Ground-state phase diagram of the hard-core lattice gas on the rectangular lattice

The infinite rectangular lattice consists of the integer points (x, y), with metric R² = x² + 2y². Each site has an occupation n = 0 or 1, and H = Σ V nᵢnⱼ − Σ μ nᵢ, counting each pair once, with couplings labelled by symmetry class. No two particles may form a pair of class 1, 2, 3 or 4.

class | R² | example | pairs per site
1 | 1 | (0,0) to (1,0) | 1
2 | 2 | (0,0) to (0,1) | 1
3 | 3 | (0,0) to (1,1) | 2
4 | 4 | (0,0) to (2,0) | 1
5 | 6 | (0,0) to (2,1) | 2
7 | 9 | (0,0) to (1,2) | 2

Bound the ground-state energy per site, E₀, for all real V₅, V₇ and μ.

With spatial averages θ = ⟨n⟩ and P = ⟨nᵢnⱼ⟩, the energy per site is E = −μθ + 2V₅P₅ + 2V₇P₇. An inequality that holds in every state of a small cluster can be averaged over all the cluster's symmetry images. That makes it a linear constraint on these moments in any configuration, periodic or not. Below, a, b, c, … are the values on a cluster's sites, in order, and brackets give the classes of their pairs.

On the right triangle a (0,0), b (2,1), c (1,2) [bc excluded; ab in class 5; ac in 7], the integer N = b+c−a has ⟨N⟩ = θ and ⟨N²⟩ = 3θ − 2P₅ − 2P₇, so N(N−1) ≥ 0 gives L₁ = θ − P₅ − P₇ ≥ 0.
On the triangle a (0,0), b (2,0), c (1,2) [ab excluded; ac, bc in 7], (a+b−c)(a+b−c−1) ≥ 0 gives L₂ = θ − 2P₇ ≥ 0.
On a (0,0), b (1,0), c (2,0), d (0,1), e (1,1), f (2,1) [ab, ac, ad, ae, bc, bd, be, bf, ce, cf, de, df, ef excluded; af, cd in 5], N = a+b+c+d+e+f has ⟨N⟩ = 6θ and ⟨N²⟩ = 6θ + 4P₅, so (N−1)(N−2) ≥ 0 gives L₃ = 1 − 6θ + 2P₅ ≥ 0.

These, with the obvious P₅ ≥ 0 and P₇ ≥ 0, enclose a polytope with 5 vertices. As E is linear, its least value at a vertex bounds E₀ from below.

vertex | k with Lₖ = 0 | θ | P₅ | P₇ | E
I | 1, 2 | 0 | 0 | 0 | 0
II | 1, 3 | 1/4 | 1/4 | 0 | (2V₅ − μ)/4
III | 1, 2, 3 | 1/5 | 1/10 | 1/10 | (V₅ + V₇ − μ)/5
IV | 2, 3 | 1/6 | 0 | 1/12 | (V₇ − μ)/6
V | 3 | 1/6 | 0 | 0 | −μ/6

Periodic structures realize these:
I: the empty lattice.
II: particles only where x + 2y ≡ 0 mod 4 (4-site cell).
III: particles only where 2x − y ≡ 0 mod 5 (5-site cell).
IV: particles only where 2x − y ≡ 0 mod 6 (6-site cell).
V: particles only where 2x + 3y ≡ 0 mod 6 (6-site cell).

As all 5 are realized, the bound is always exact. A realized vertex is a ground state wherever no adjacent vertex (in brackets) is lower:
I: 2V₅ ≥ μ (II), V₅ + V₇ ≥ μ (III), V₇ ≥ μ (IV), μ ≤ 0 (V).
II: μ ≥ 2V₅ (I), 4V₇ + μ ≥ 6V₅ (III), μ ≥ 6V₅ (V).
III: μ ≥ V₅ + V₇ (I), 6V₅ ≥ 4V₇ + μ (II), μ ≥ 6V₅ + V₇ (IV).
IV: μ ≥ V₇ (I), 6V₅ + V₇ ≥ μ (III), V₇ ≤ 0 (V).
V: μ ≥ 0 (I), 6V₅ ≥ μ (II), V₇ ≥ 0 (IV).

The last table starts from the box in which each moment has its own range, and admits the Lₖ by cluster size. It counts the region's vertices and those that a structure realizes. The searches whose results were kept took under 0.01 s, with candidate clusters and inequalities already listed.

inequalities | vertices | realized | relative volume
none | 8 | 1 | 1080
up to 3 sites | 5 | 1 | 135
up to 6 sites | 5 | 5 | 1.00